Effective mass along ∇z from the ground state's density, in a hexagonal lattice with space group P6₃/m

In the infinite continuum, H = −∇² + (∇²√ρ)/√ρ has ground state √ρ, where

ρ = 1 − 0.25 C₁ + 0.08 C₂
C₁ = [sin x − sin y − sin(x − y)] sin z
C₂ = [sin(2x − y) − sin(x − 2y) − sin(x + y)] sin z

The coordinates are the phases of the reciprocal basis vectors, in which ∇² = ∂x² + ∂x∂y + ∂y² + 0.5∂z². For small k along ∇z the lowest band is φ|k|². Bound φ = m/m*, which is also a mean-field condensate's superfluid fraction at this density.

Bounds are rounded outwards (lower ones down, upper ones up). Percentages come from the printed numbers.

For periodic u, the state √ρ exp(iκ(z + u)) has energy κ²J, where J = ⟨ρ|∇(z + u)|²⟩ is a mean over the cell. The best u is exact to order κ², so φ = min J/0.5. Subdividing the cell proves 0.35 ≤ ρ ≤ 1.65, so φ ≥ 0.35. By Cauchy–Schwarz, any conserved current also gives a lower bound. A uniform one gives φ ≥ 1/⟨1/ρ⟩ ≥ 0.93, and straight streamlines (Leggett) the mean of each line's harmonic mean, φ ≥ 0.94. At fixed z, ρ averages to 1, so no u(z) improves on φ ≤ 1.

Any u has a residual r = ∇·ρ∇(z + u), and correcting it would lower J by exactly ⟨r (−∇·ρ∇)⁻¹ r⟩. Replacing ρ there by its extremes puts the minimum between J − R/0.35 and J − R/1.65, where R = ⟨r (−∇²)⁻¹ r⟩. These ten waves are needed, with −∇²f = tf:

wave | t | mean square
f₁ = [sin x − sin y − sin(x − y)] cos z | 1.5 | 3/4
f₂ = [sin(2x − y) − sin(x − 2y) − sin(x + y)] cos z | 3.5 | 3/4
f₃ = sin 2z | 2 | 1/2
f₄ = [cos x + cos y + cos(x − y)] sin 2z | 3 | 3/4
f₅ = [cos(2x − y) + cos(x − 2y) + cos(x + y)] sin 2z | 5 | 3/4
f₆ = [cos 2x + cos 2y + cos(2x − 2y)] sin 2z | 6 | 3/4
f₇ = [cos(3x − y) + cos(2x − 3y) + cos(x + 2y)] sin 2z | 9 | 3/4
f₈ = [cos(3x − 2y) + cos(2x + y) + cos(x − 3y)] sin 2z | 9 | 3/4
f₉ = [cos 3x + cos 3y + cos(3x − 3y)] sin 2z | 11 | 3/4
f₁₀ = [cos(4x − 2y) + cos(2x − 4y) + cos(2x + 2y)] sin 2z | 14 | 3/4

∇z·∇C₁ = 0.5 f₁ and ∇z·∇C₂ = 0.5 f₂. So u = 0 has r = −0.125 f₁ + 0.04 f₂ and R = 0.125²×(3/4)/1.5 + 0.04²×(3/4)/3.5 ≈ 0.008155, giving 0.953 ≤ φ ≤ 0.991. Next vary u in f₁ and f₂.

−∇·(C₁∇f₁) = (3/4) f₃ − (3/4) f₄ + (5/4) f₅ − (3/4) f₆
−∇·(C₂∇f₁) = −(7/8) f₇ + (7/8) f₈
−∇·(C₁∇f₂) = −(11/8) f₇ + (11/8) f₈
−∇·(C₂∇f₂) = (3/4) f₃ − (5/4) f₅ + (11/4) f₉ − (7/4) f₁₀

With coefficients c₁ and c₂, J = 0.5 + 0.1875 c₁ − 0.06 c₂ + 1.125 c₁² + 2.625 c₂². Near its minimum, u = −0.083 f₁ + 0.011 f₂ has J ≈ 0.49185 and
r = −0.0005 f₁ + 0.0015 f₂ − 0.0162225 f₃ + 0.0155625 f₄ − 0.0248375 f₅ + 0.0155625 f₆ − 0.00959125 f₇ + 0.00959125 f₈ − 0.00242 f₉ + 0.00154 f₁₀.
Then R ≈ 0.000266 (its largest parts being 35% from f₅, 25% from f₃ and 23% from f₄), so 0.9821 ≤ φ ≤ 0.9834. The best u has the symmetry of ∇z·∇ρ, and all such waves up to a cutoff give:

symmetrized waves in u | J/0.5 ≤ | φ ≥ | φ ≤ | width/(1 − φ) | time
4 with t ≤ 3.5 | 0.98344 | 0.98257 | 0.98325 | 4.0% | 1 ms
11 with t ≤ 7.5 | 0.98314 | 0.98300 | 0.98311 | 0.65% | 0.9 ms
27 with t ≤ 13.5 | 0.9830865 | 0.9830809 | 0.9830853 | 0.026% | 1 ms
61 with t ≤ 23.5 | 0.98308418 | 0.98308393 | 0.98308413 | 0.0012% | 2 ms

So 1.01720694 ≤ m*/m ≤ 1.01720715. Second order in ρ − 1 gives 1 − 0.008155/0.5, which is provably too high, by about 3.6% of 1 − φ. Along ∇x, φ lies in [0.9815, 0.9816], so that direction is heavier.

Changing the modulation gives:

ρ | second order | certified φ
1 − 0.125 C₁ + 0.04 C₂ | 0.9959 | [0.9958, 0.9959]
1 + 0.08 C₂ | 0.9993 | [0.9993, 0.9994]
1 − 0.25 C₁ | 0.9844 | [0.9837, 0.9838]